Electron capture from He⁺ (n = 1) into Sc²⁰⁺ (n = 7)

An electron in ℝ³ has H = −½Δ − 21/r_A − 2/r_B in atomic units, with A and B fixed R apart. In ξ = (r_A+r_B)/R and η = (r_B−r_A)/R, the level 7iσ of ScHe²²⁺ has axial angular momentum m = 0, no node in ξ and 6 nodes in η, and 8kσ has one more in η (the names are those of the united atom). How close do their energies E come for 5 ≤ R ≤ 9?

Bounds are rounded outwards (lower ones down, upper ones up). Percentages and the tables' bounds on the gap come from the printed numbers.

A's n = 7 parabolic state with n₁ = 0, n₂ = 6 has E ≈ −9/2 − 2/R − 6/R² − 56/(3R³), and B's n = 1 state with n₂ = 0 has E ≈ −2 − 21/R. To order 1/R these uncertified curves meet at 19/(5/2) = 7.60, and with all their terms at 7.12. Their combinations have 6 + 0 = 6 or 7 nodes in η.

With E = −2p²/R², 2r_Ar_B(H−E) is the sum of X = −∂(ξ²−1)∂ + p²(ξ²−1) − 23Rξ on ξ > 1 and Y = −∂(1−η²)∂ + p²(1−η²) − 19Rη on |η| < 1. Both levels use X's lowest eigenvalue α, with Y's seventh or eighth β. Those never coincide, so 7iσ and 8kσ can't cross. As α + β grows with p and vanishes at a level, the level is above a trial energy exactly when α + β > 0 there. On Laguerre and Legendre series, X and Y are diagonal plus a sum of squares. Dropping the squares beyond a cut gives exact floors under α and β, and zeroing the coefficients beyond it gives ceilings.
At R = 7.1 and p = 11.2, 7iσ has α ≤ −148.3 and β ≤ 147.5, so α + β ≤ −0.8, and 8kσ has α ≥ −148.4 and β ≥ 148.5, so α + β ≥ 0.1. In Y, 125.4(1−η²) − 134.9η crests at η = −0.54 with the value 161.7, 14.2 above 7iσ's β ≈ 147.5, so the electron has to tunnel from B to A.

At 7.1, cuts at N Laguerre and L Legendre terms give:
N | L | 7iσ | 8kσ | apart by at least | time
2 | 13 | [−13.7, −4.9] | [−9.5, −4.2] | overlap | 30 ms
2 | 15 | [−9.47, −4.98] | [−6.71, −4.64] | overlap | 30 ms
2 | 17 | [−5.32, −4.99] | [−5.25, −4.88] | overlap | 30 ms
3 | 19 | [−5.065, −5.022] | [−4.974, −4.952] | 0.048 | 30 ms
3 | 21 | [−5.0317, −5.0286] | [−4.9607, −4.9575] | 0.0679 | 30 ms
4 | 24 | [−5.0291, −5.0290] | [−4.9579, −4.9578] | 0.0711 | 30 ms

From 5 to 9 the two trade places. The last column has each one's probability (uncertified) of being on B's side of the crest in Y's potential.
R | 7iσ | 8kσ | gap ≤ | on B
5 | [−6.3, −6.2] | [−5.3, −5.2] | 1.1 | 0.82, 0.18
6.5 | [−5.29, −5.28] | [−5.07, −5.06] | 0.23 | 0.85, 0.14
6.9 | [−5.101, −5.100] | [−5.002, −5.001] | 0.10 | 0.70, 0.29
7.1 | [−5.02907, −5.02906] | [−4.95786, −4.95785] | 0.0713 | 0.37, 0.62
7.3 | [−4.986, −4.985] | [−4.894, −4.893] | 0.093 | 0.09, 0.90
7.7 | [−4.94, −4.93] | [−4.75, −4.74] | 0.20 | 0.01, 0.98
9 | [−4.84, −4.83] | [−4.35, −4.34] | 0.50 | <0.01, >0.99

A table says nothing between its rows, but the product RE falls as R grows, by the virial theorem. So on a stretch [x, y] the gap is at least (y × 8kσ's floor at y − x × 7iσ's ceiling at x)/y. For instance,
on [8.25, 9], (8.25×4.88 − 9×4.35)/9 ≥ 0.123;
on [7.81, 8.25], (7.81×4.92 − 8.25×4.57)/8.25 ≥ 0.0876;
on [7.55, 7.81], (7.55×4.95 − 7.81×4.71)/7.81 ≥ 0.0752;
on [7.15, 7.212], (7.15×5.015 − 7.212×4.924)/7.212 ≥ 0.0478;
on [7.094, 7.15], (7.094×5.03 − 7.15×4.944)/7.15 ≥ 0.0466;
on [7.035, 7.094], (7.035×5.049 − 7.094×4.96)/7.094 ≥ 0.0470;
on [5.75, 6.37], (5.75×5.72 − 6.37×5.09)/6.37 ≥ 0.0732;
on [5, 5.75], (5×6.25 − 5.75×5.18)/5.75 ≥ 0.254.
15 stretches prove a gap of at least 0.0400, 31 stretches (0.7 s) prove 0.0650, and 66 stretches (2.0 s) prove 0.0700. So the least gap is in [0.0700, 0.0713], which fixes it to 1.9%; its top end is 3.6% of He⁺'s n = 1 binding energy.

The slopes of the two series differ by 19/R² − 12/R³ − 56/R⁴ = 0.321 at R = 7.10. With that, Landau–Zener theory (no bound) gives even odds of capture in one passage at the radial speed π(0.0713)²/(2 ln 2 × 0.321) = 0.036.